Casimir bounds for Fe₃Cr as a centred triangle

Site 1 is Cr³⁺ (s = 3/2); sites 2, 3, 4 are Fe³⁺ (s = 5/2). H = Σ J Sᵢ·Sⱼ over 6 bonds (model values, cm⁻¹):
J = 20 on 1–2, 1–3, 1–4
J = 8 on 2–3, 2–4, 3–4
Bound E₀, the lowest of its 864 energies, by splitting H into solvable pieces.

Bounds are rounded outwards (lower ones down, upper ones up). Gaps come from the printed bounds.

If H is a sum of pieces, E₀ is at least the sum of their lowest eigenvalues. S(A) sums the spins on the sites A, so S(A)² = Σ s(s+1) + 2Σ Sᵢ·Sⱼ. Two such spins of sizes a and b, coupled to c (written a ⊗ b → c), have S(A)·S(B) = [c(c+1) − a(a+1) − b(b+1)]/2. Images are under the 6 symmetries generated by (3 4) and (2 3).

Minimizing each bond, E₀ ≥ −3×20×(3/2)×(5/2 + 1) − 3×8×(5/2)×(5/2 + 1) = −525. That would need S₂·S(1,3,4) = −5.25 − 2×8.75 = −22.75, below its minimum −18.75.

A star is a site with some of its neighbours. A linear program shares the couplings among stars:
  16 S₁·S(2,3,4) ≥ −16×(3/2)×(15/2 + 1) = −204
  4 S₂·S(1,3,4) ≥ −4×(5/2)×(13/2 + 1) = −75; likewise S₃·S(1,2,4) and S₄·S(1,2,3)
Pairs in several pieces get their full J: 16 + 4 = 20 on 1–2; 2×4 = 8 on 2–3 (and pairs equivalent by symmetry). So E₀ ≥ −204 − 3×75 = −429. No weights do better: ⟨Sᵢ·Sⱼ⟩ = −4.25 on 1–2, 1–3, 1–4; −7.25 on 2–3, 2–4, 3–4 obeys all such inequalities at this energy. But it makes S(1,2,3,4)² = 30 + 2×(−3×4.25 − 3×7.25) = −39, below its minimum 0.

Adding triangles and tetrahedra:
  12 S₁·S(2,3,4) ≥ −12×(3/2)×(15/2 + 1) = −153
  4 S(1,2,3,4)² ≥ 0
Pairs in several pieces get their full J: 12 + 8 = 20 on 1–2. Subtract the squares' s(s+1) terms, 4×3.75 + 12×8.75 = 120. So E₀ ≥ −153 − 120 = −273. Bicliques such as S(1,2)·S(3,4) gain nothing.

S(A)², S(B)² and S(A)·S(B) commute, so mixed pieces are solvable too, bonded or not:
  20 S₁·S(2,3,4) + 4 S(2,3,4)² is least at 3/2 ⊗ 7/2 → 2: 20×(−6.75) + 4×15.75 = −72
Subtract the squares' s(s+1) terms, 12×8.75 = 105. So E₀ ≥ −72 − 105 = −177.

Any state's mean energy bounds E₀ from above. A collinear state with 2, 3 down frustrates 1–4, 2–3 and gives −2×75 − 2×50 + 50 + 75 = −125. In a coupled state Sᵢ acts as gᵢS(A) (projection theorem), with g = 1 at first. Joining A to B adds the energy K times the product S(A)·S(B), where K = Σ J gᵢgⱼ over the bonds between them:
  Align S(3,4) to 5: g = 1/2, inner bonds 8×6.25 = 50.
  S₂ with S(3,4), 5/2 ⊗ 5 → 7/2: product (15.75 − 8.75 − 30)/2 = −11.5, K = 2×8×(1/2) = 8, energy −92; g scales by (8.75 − 11.5)/15.75 = −11/63 and 74/63.
  S₁ with S(2,3,4), 3/2 ⊗ 7/2 → 2: product (6 − 3.75 − 15.75)/2 = −6.75, K = 20×(−11/63) + 2×20×(37/63) = 20, energy −135.
So E₀ ≤ 50 − 92 − 135 = −177, with S = 2.

method | certified E₀ | relative gap to −177.00
6 bonds | ≥ −525.00 | 197%
+ 16 stars | ≥ −429.00 | 142%
+ 5 triangles and tetrahedra | ≥ −273.00 | 54%
+ 3 bicliques | ≥ −273.00 | 54%
1 piece as above | ≥ −177.00 | 0
SDP, ⟨O†O⟩ ≥ 0 for O linear in the spins (2 moments, <0.1 s) | ≥ −198.76 | 12%
SDP, O quadratic (8 moments, <0.1 s) | ≥ −177.26 | 0.15%
collinear | ≤ −125.00 | 29%
coupled | ≤ −177.00 | 0

The bounds meet: E₀ = −177 cm⁻¹ exactly, and the coupled state minimizes every piece of the last split at once.